Casimir bounds for Ni₆ as an open chain of 6

All 6 sites are Ni²⁺ (s = 1). H = Σ J Sᵢ·Sⱼ over 5 bonds (model values, cm⁻¹):
J = 10 on 1–2, 2–3, 3–4, 4–5, 5–6
Bound E₀, the lowest of its 729 energies, by splitting H into solvable pieces.

Bounds are rounded outwards (lower ones down, upper ones up). Gaps, the slack and its shares come from the printed numbers.

If H is a sum of pieces, E₀ is at least the sum of their lowest eigenvalues. S(A) sums the spins on the sites A, so S(A)² = Σ s(s+1) + 2Σ Sᵢ·Sⱼ. Two such spins of sizes a and b, coupled to c (written a ⊗ b → c), have S(A)·S(B) = [c(c+1) − a(a+1) − b(b+1)]/2. Images are under (1 6)(2 5)(3 4).

Minimizing each bond, E₀ ≥ −5×10×1×(1 + 1) = −100. That would need S₂·S(1,3) = −2×2 = −4, below its minimum −3.

A star is a site with some of its neighbours. A linear program shares the couplings among stars:
  10 S₂·S(1,3) ≥ −10×1×(2 + 1) = −30; likewise S₅·S(4,6)
  10 S₃·S₄ ≥ −10×1×(1 + 1) = −20
So E₀ ≥ −2×30 − 20 = −80.

Any state's mean energy bounds E₀ from above. A collinear state with 2, 4, 6 down satisfies every bond and gives −5×10 = −50. In a coupled state Sᵢ acts as gᵢS(A) (projection theorem), with g = 1 at first. Joining A to B adds the energy K times the product S(A)·S(B), where K = Σ J gᵢgⱼ over the bonds between them:
  Align S(1,3) to 2: g = 1/2.
  Align S(4,6) to 2: g = 1/2.
  S(1,3) with S₂, 2 ⊗ 1 → 1: product (2 − 6 − 2)/2 = −3, K = 2×10×(1/2) = 10, energy −30; g scales by (6 − 3)/2 = 3/2 and −1/2.
  S(1,2,3) with S(4,6), 1 ⊗ 2 → 1: product (2 − 2 − 6)/2 = −3, K = 10×(1/2)×(3/4) = 3.75, energy −11.25; g scales by (2 − 3)/2 = −1/2 and 3/2.
  S(1,2,3,4,6) with S₅, 1 ⊗ 1 → 0: product (0 − 2 − 2)/2 = −2, K = 2×10×(3/4) = 15, energy −30.
So E₀ ≤ −2×30 − 11.25 = −71.25, with S = 0.

method | certified E₀ | relative gap to −73.702
5 bonds | ≥ −100.000 | 36%
+ 4 stars | ≥ −80.000 | 8.5%
+ mixtures of S(A)², S(B)², S(A)·S(B) (<0.1 s) | ≥ −80.000 | 8.5%
SDP, ⟨O†O⟩ ≥ 0 for O linear in the spins (9 moments, <0.1 s) | ≥ −100.001 | 36%
SDP, O quadratic (75 moments, <0.1 s) | ≥ −74.047 | 0.47%
collinear | ≤ −50.000 | 32%
coupled | ≤ −71.250 | 3.3%
diagonalization (blocks ≤ 40, <0.1 s) | −73.703 to −73.702 | 0

Uncertified ⟨Sᵢ·Sⱼ⟩, averaged over images, in the ground state (coupled state in brackets): −1.689 (−1.500) on 1–2, −1.229 (−1.500) on 2–3, −1.534 (−1.125) on 3–4. The last split's slack, −73.702 + 80 = 6.298, divides among its pieces by how far their means in that state (from unrounded correlations) exceed their minima:
piece | mean | minimum | share with images
10 S₃·S₄ | −15.34 | −20 | 74%
10 S₂·S(1,3) | −29.18 | −30 | 26%

Diagonalization finds S = 0 for the ground state. It puts other total spins, led by 1, above −70.625, so at least 3.077 cm⁻¹ higher.